The saturation field of the Hubbard model on the checkerboard lattice

Spin-½ electrons move on an infinite two-dimensional lattice with sites A and B in each cell. Each cell's bonds, with the far end's cell offset in brackets, are of two types:
  α (sides): A–B, A–B(1,0), B–A(0,1), A–B(1,−1), with t = 1
  β (diagonals): A–A(1,0), B–B(0,1), with t = 0.5
Each site has six bonds.

  H = −Σ_bonds t T_ij + Σ_sites U d_i,

with T_ij = Σ_σ (c†_iσ c_jσ + h.c.), n_i = n_i↑ + n_i↓ and d_i = n_i↑ n_i↓. Here U = 12. There is n = 1 electron per site. A field adds −ω times the total Sᶻ. What is the least ω = ω_c at which the state with all spins up is a ground state?

Bounds are rounded outwards (lower ones down, upper ones up), and Lanczos's values of Δ up; a tiny safety margin can shift even round values. Percentages come from the printed bounds.

A lower bound on ω_c. The polarized state cannot hop, and is an eigenstate of H with energy 0 per site. If one flipped spin changes H by Δ, a dilute gas of them wins for ω < −Δ. Apply S⁻_A − S⁻_B, summed over the cells R with phase exp(ik·R) at k = (0, 0). Lanczos's recursion from this state has the diagonal elements 0, 12, 12, 12, 12 and squared couplings 16, 20.5, 577/41, ≈19.152. Numbers marked ≈ are rounded from exact fractions, which the later steps use. Two vectors give Δ = 6 − √(36 + 16) ≤ −1.2111, and further ones −1.3537, −1.3672 and −1.3690.
A larger basis has every configuration, up to translation, that H reaches in a few steps from a flip within one site. With 158 of them, the lowest Δ is about −1.369 at k = (0, 0), −1.209 at (0, π/2), −0.852 at (0, π), −1.236 at (π/3, π/3), −0.964 at (2π/3, 2π/3), −0.839 at (π, π/2) and −0.826 at (π, π). At k = (0, 0) the proved bounds are:
steps | configurations | ω_c is at least
1 | 14 | 1.2637
2 | 46 | 1.3671
3 | 94 | 1.3691
Going on to 878 configurations adds nothing at this precision.
The flip can also fall apart. A hole at k = (0, 0) changes H by at most −3.0000, and a distant down electron at k = (0, 0) by at most 7.0000, which together prove nothing.

An upper bound. Spread the terms of one cell of H − ωSᶻ − μ Σ n_i over equivalent places in a cluster operator h, or in several (I, II, …). The whole is then a positive sum of symmetric copies of these, so if all spins up is lowest in each, it is an exact ground state. The table has the least ω for which this was proved, with each type of term's total shared equally and with the shares optimized. In equal sharing, each of several clusters counts once for every symmetric copy that it has per cell. All sites are equivalent. Sites are named by position, so B10 is site B of cell (1,0).
row | sites | bonds | equal weights | optimized | excess over 1.3691 | seconds
(a) | A00 B00; A00 A10 | 1α; 1β | 7.417 | 5.662 | 314% | <0.1
(b) | A01 B10 A11 | 2α 1β | 3.737 | 2.978 | 118% | 0.1
(c) | A01 B10 A11 B11 | 4α 2β | 2.584 | 2.584 | 89% | <0.1
(d) | A01 B01 B10 A11 B11 | 5α 2β | 2.901 | 2.182 | 59% | 0.4
(e) | A01 B01 A02 B10 A11 B11 | 7α 2β | 2.567 | 2.026 | 48% | 0.9
(f) | A01 A02 B10 A11 B11 A12 | 6α 3β | 3.328 | 1.888 | 38% | 1
(g) | A01 A02 B10 A11 B11 A12 B12 | 8α 4β | 2.786 | 1.821 | 33% | 3

Row (a), with sites numbered from 1 as listed, has bonds α 12 in I and β 12 in II. At ω = 5.67 and μ = 6.397, take
  h on I = −4 T_12 + 19.2(d_1 + d_2)/2 − 8.935(n_1 + n_2)/2 − 9.07(Sᶻ_1 + Sᶻ_2)/2.
  h on II = −T_12 + 4.8(d_1 + d_2)/2 − 3.859(n_1 + n_2)/2 − 2.27(Sᶻ_1 + Sᶻ_2)/2.
All spins up has −13.47 and −4.994. With Sᶻ lower by ½, 1, 3/2, … the lowest levels exceed that by about 2.74, 0.005, 7.27, 9.07 on I; 0.04, 0.003, 1.17, 2.27 on II. So ω_c ≤ 5.67. The table's 5.662 has a separate certificate, not shown, with less rounded coefficients.

Row (b) has bonds α 12 23, β 13. At ω = 2.98 and μ = 7.182, take
  h = −4(T_12 + T_23)/2 − T_13 + 7.167(d_1 + d_3)/2 + 16.833 d_2 − 4.817(n_1 + n_3)/2 − 9.547 n_2 − 3.223(Sᶻ_1 + Sᶻ_3)/2 − 2.737 Sᶻ_2.
All spins up has −17.344. The levels exceed that by about 0.05, 0.002, 1.57, 1.38, 4.28, 5.96. So ω_c ≤ 2.98. The table's 2.978 has a separate certificate.

Row (e) has bonds α 12 14 16 23 36 45 56, β 15 46. At ω = 2.03 and μ = 6.374, take
  h = −1.211(T_12 + T_36)/2 − 1.261(T_14 + T_56)/2 − 1.285 T_16 − 0.11 T_23 − 0.133 T_45 − (T_15 + T_46)/2 + 19.523(d_1 + d_6)/2 + 2.031(d_2 + d_3)/2 + 2.446(d_4 + d_5)/2 − 9.731(n_1 + n_6)/2 − 1.841(n_2 + n_3)/2 − 1.176(n_4 + n_5)/2 − 2.575(Sᶻ_1 + Sᶻ_6)/2 − 0.723(Sᶻ_2 + Sᶻ_3)/2 − 0.762(Sᶻ_4 + Sᶻ_5)/2.
All spins up has −14.778. The levels exceed that by about 0.01, 0.002, 0.11, 0.14, 0.24, 0.36, 0.48, 0.66, 1.60, 1.77, 3.64, 4.06. So ω_c ≤ 2.03. The table's 2.026 has a separate certificate.

Row (f) has bonds α 13 15 25 34 45 56, β 14 26 35. At ω = 1.89 and μ = 5.845, take
  h = −0.288(T_13 + T_34)/2 − 2.046(T_15 + T_45)/2 − 1.666(T_25 + T_56)/2 − 0.457 T_14 − 0.266 T_26 − 0.277 T_35 + 5.247(d_1 + d_4)/2 + 2.161(d_2 + d_6)/2 − 0.03 d_3 + 16.622 d_5 − 2.251(n_1 + n_4)/2 − 1.142(n_2 + n_6)/2 + 0.047 n_3 − 8.344 n_5 − 1.122(Sᶻ_1 + Sᶻ_4)/2 − 0.773(Sᶻ_2 + Sᶻ_6)/2 − 0.143 Sᶻ_3 − 1.742 Sᶻ_5.
All spins up has −13.58. The levels exceed that by about 0.0001, 0.0008, 0.0003, 0.04, 0.03, 0.18, 0.39, 0.54, 1.05, 1.20, 3.49, 3.78. So ω_c ≤ 1.89. The table's 1.888 has a separate certificate.

Row (g) is best, and equal weights reach only 2.567. Result: 1.3691 ≤ ω_c ≤ 1.821. So no larger complex can lie more than 0.4519 per flip below the best of the trial states. The upper bound comes from row (g), by a separate certificate that is not shown.